Local energies of the spin-½ XYZ chain with a field along z

Each site n ∈ ℤ has a spin Sₙ of length ½ (ħ = 1), and

H = Σₙ [SˣₙSˣₙ₊₁ + 0.75 SʸₙSʸₙ₊₁ + 0.2 SᶻₙSᶻₙ₊₁ − Sᶻₙ].

Bound the ground-state energy per site, e, by Barta's inequality with Jastrow functions.

Bounds are rounded outwards (lower ones down, upper ones and ⟨H⟩ up). Gaps come from the printed bounds.

Turning S₁, S₃, … by π about z leaves no positive off-diagonal element. The ground state is then nonnegative, so for any ψ > 0, e is an average of the local energy Hψ/ψ per site over configurations, and at least its minimum.

For ψ = 1 the local energy is −0.5125 on the repeated pattern ↑, 0.4875 on ↓, −0.4875 on ↑↓, −119/240 on ↑↑↓ and −0.5 on ↑↑↑↓, and a search of all patterns finds nothing lower than −0.5125.

For ψ = Πₙ u^(Sᶻₙ), lowering Sᶻₙ and lowering Sᶻₙ₊₁ multiplies ψ by u⁻²; lowering Sᶻₙ and raising Sᶻₙ₊₁, by 1.

pattern | local energy | at u = 3/2
↑ | −0.45 − 0.0625u⁻² | −0.4778
↓ | 0.55 − 0.0625u² | 0.4094
↑↓ | −0.4875 | −0.4875
↑↑↓ | −0.475 − (1/48)u⁻² | −0.4843
↑↑↑↓ | −0.46875 − 0.03125u⁻² | −0.4826

Each piece of the local energy depends on at most two consecutive spins, so a configuration is a path through overlapping words, and the lowest is a cycle. The table shows a few, including the lowest from a search of them all, the pattern ↑↓, so e ≥ −0.4875. In units of 1/2880, the pieces that depend on a word's last spin and on none later add up to −1376 on ↑↑, 36 on ↑↓, −2844 on ↓↑, 1179 on ↓↓. With V equal to 0 on ↑, −1440 on ↓, adding V(word without its first spin) − V(word without its last) brings each to −1404 or more.

For ψ = Πₙ u^(Sᶻₙ) v^(2 SᶻₙSᶻₙ₊₁), lowering Sᶻₙ and lowering Sᶻₙ₊₁ multiplies ψ by u⁻² v^(−2Sᶻₙ₋₁ − 2Sᶻₙ₊₂); lowering Sᶻₙ and raising Sᶻₙ₊₁, by v^(−2Sᶻₙ₋₁ + 2Sᶻₙ₊₂).

pattern | local energy | at u = 3, v = 3/4
↑ | −0.45 − 0.0625u⁻²v⁻² | −0.4623
↓ | 0.55 − 0.0625u²v⁻² | −0.4500
↑↓ | −0.05 − 0.4375v² | −0.2961
↑↑↓ | −0.475 − (1/48)u⁻²v² | −0.476302
↑↑↑↓ | −0.46875 − 0.03125u⁻² | −0.4722
↑↑↓↓ | −(1/64)(u⁻²v² + u²v²) − 0.21875v⁻² | −0.4690

With words of four spins, the search finds no cycle below the pattern ↑↑↓, so e ≥ −0.4764.

A matrix-product state of bond dimension 32 gives e ≤ −0.4605. Each row below optimizes one factor for every product of z components of its type. The factors printed above were simplified, so a row of the same type can do better. A gap is the distance to −0.4605 as a fraction of |e| ≈ 0.4605.

products | factors | e ≥ | gap | some lowest patterns | ⟨H⟩ in ψ | time
one site | 1 | −0.4875 | 5.9% | ↑, ↑↓ | −0.356 | 0.01 s
pairs, distance ≤ 1 | 2 | −0.4763 | 3.4% | ↓, ↑↑↓, ↑↑↓↓ | −0.4518 | 0.02 s
pairs, distance ≤ 2 | 3 | −0.471 | 2.3% | ↓, ↑↑↓, ↑↑↑↓ | −0.4584 | 0.02 s
pairs, distance ≤ 3 | 4 | −0.4684 | 1.7% | ↓, ↑↑↑↓, ↑↑↑↑↓ | −0.4588 | 0.02 s
pairs, distance ≤ 4 | 5 | −0.4680 | 1.6% | ↓, ↑↑↑↑↓, ↑↑↑↑↑↓↑↓ | −0.4571 | 0.02 s
pairs, distance ≤ 5 | 6 | −0.4674 | 1.5% | ↓, ↑↑↓, ↑↑↑↑↓ | −0.4589 | 0.07 s
pairs, distance ≤ 6 | 7 | −0.4667 | 1.3% | ↑↑↑↑↓, ↑↑↑↑↑↓, ↑↑↑↑↑↑↓ | not computed | 0.3 s
degree ≤ 4, distance ≤ 4 | 15 | −0.4653 | 1.0% | ↑↓, ↑↑↑↓↓, ↑↑↑↑↑↓ | −0.4589 | 0.2 s
degree ≤ 4, distance ≤ 5 | 26 | −0.4638 | 0.72% | ↓, ↑↓, ↑↑↓↑↓ | −0.4593 | 0.7 s

So local energies and that state give −0.4638 ≤ e ≤ −0.4605. The lower bound comes from the optimized factors of the row “degree ≤ 4, distance ≤ 5”, by a separate certificate that is not printed. For comparison, locally translation-invariant density matrices on seven spins give e ≥ −0.4638 (0.5 s).